Anticommutation bounds for the Ising–Dzyaloshinskii–Moriya model on an 8-site fragment of the face-centred cubic lattice

With Pauli matrices X, Y, Z on 8 sites, H is the sum of
3ZᵢZⱼ + XᵢYⱼ − YᵢXⱼ on i–j = 1–2, 1–3, 2–3, 3–4, 3–6, 5–6, 6–7, 6–8, 7–8
Bound its lowest eigenvalue E₀.

Bounds, including those on the stars' eigenvalues, are rounded outwards (lower ones down, upper ones up). Percentages come from the printed bounds.

The 27 terms alone give E₀ ≥ −9×3 − 18×1 = −45. If strings P anticommute in pairs, (Σ cP)² = Σ c². Split H into such groups, and add up their minima:
  3Z₁Z₂ + X₁Y₃ − Y₂X₃ ≥ −√11
  X₁Y₂ + 3Z₂Z₃ ≥ −√10
  3Z₁Z₃ + X₃Y₄ − Y₃X₆ ≥ −√11
  −Y₁X₃ + X₂Y₃ + 3Z₃Z₄ ≥ −√11
  3Z₃Z₆ + X₅Y₆ + X₆Y₇ ≥ −√11
  X₃Y₆ + 3Z₅Z₆ + X₆Y₈ ≥ −√11
  3Z₆Z₇ − Y₆X₈ + X₇Y₈ ≥ −√11
  −Y₆X₇ + 3Z₆Z₈ − Y₇X₈ ≥ −√11
  the 4 terms left, one by one, ≥ −6
So E₀ ≥ −7×√11 − √10 − 3×1 − 3 ≥ −32.379.

Halving some terms between two groups does better:
  3Z₁Z₂ − 0.5Y₁X₃ + 0.5X₂Y₃ ≥ −√9.5
  X₁Y₂ + 1.5Z₁Z₃ + 0.5X₂Y₃ ≥ −√3.5
  −Y₁X₂ + 1.5Z₁Z₃ − 0.5Y₂X₃ ≥ −√3.5
  X₁Y₃ + 3Z₂Z₃ + X₃Y₄ ≥ −√11
  −0.5Y₁X₃ + 3Z₃Z₄ − Y₃X₆ ≥ −√10.25
  −0.5Y₂X₃ − Y₃X₄ + 1.5Z₃Z₆ ≥ −√3.5
  1.5Z₃Z₆ + X₅Y₆ + 0.5X₆Y₇ ≥ −√3.5
  X₃Y₆ + 3Z₅Z₆ + X₆Y₈ ≥ −√11
  −Y₅X₆ − 0.5Y₆X₇ + 1.5Z₆Z₈ ≥ −√3.5
  3Z₆Z₇ − 0.5Y₆X₈ + X₇Y₈ ≥ −√10.25
  0.5X₆Y₇ − 0.5Y₆X₈ + 3Z₇Z₈ ≥ −√9.5
  −0.5Y₆X₇ + 1.5Z₆Z₈ − Y₇X₈ ≥ −√3.5
So E₀ ≥ −2×√9.5 − 6×√3.5 − 2×√11 − 2×√10.25 ≥ −30.426.

Or split H into stars, each with half of each of one site's bonds. Their lowest eigenvalues are at least −3.562 for {1,2,7,8}, −6.425 for {3,6} and −2.5 for {4,5}, so E₀ ≥ −32.098.

From above, take a stabilizer state with Z₁Z₂ = X₁Y₂ = Z₃Z₄ = X₃Y₄ = Z₅Z₆ = X₅Y₆ = Z₇Z₈ = X₇Y₈ = −1. Then Y₁X₂ = Z₁Z₂·X₁Y₂ = +1, Y₃X₄ = Z₃Z₄·X₃Y₄ = +1, Y₅X₆ = Z₅Z₆·X₅Y₆ = +1 and Y₇X₈ = Z₇Z₈·X₇Y₈ = +1. The other 15 terms average 0, as each anticommutes with one of these (Z₁Z₃ with X₁Y₂, X₁Y₃ with Z₁Z₂, Y₁X₃ with Z₁Z₂, Z₂Z₃ with X₁Y₂, X₂Y₃ with Z₁Z₂, Y₂X₃ with Z₁Z₂, Z₃Z₆ with X₃Y₄, X₃Y₆ with Z₃Z₄, …). So E₀ ≤ −4×3 − 8×1 = −20.

Diagonalization certifies −21.90935 ≤ E₀ ≤ −21.90934. Relative to that upper bound, the groups are 39% off, the stars 47% and the stabilizer state 8.7%. A moment bound minimizes ⟨H⟩ requiring only ⟨O†O⟩ ≥ 0, for O in the span of 1 and:
  the 24 single Paulis (140 moments after symmetry): E₀ ≥ −34.393, 57% off
  the 27 terms, knowing only which anticommute (Lovász): E₀ ≥ −30.016, 37% off
  the terms, with their true products (249 moments): E₀ ≥ −22.661, 3.4% off
  + all strings on a site or bond (960 moments, 0.4 s): E₀ ≥ −21.972, 0.29% off
  + products of touching terms (2756 moments, 8 s): E₀ ≥ −21.90944, <0.001% off
  + products of any two terms (4918 moments, 39 s): E₀ ≥ −21.90935, <0.001% off

Uncertified means of each type of term:
term | Lovász | last relaxation | a ground state
ZZ | −0.902 | −0.485 | −0.485
XY | −0.314 | −0.489 | −0.489
YX | 0.314 | 0.489 | 0.489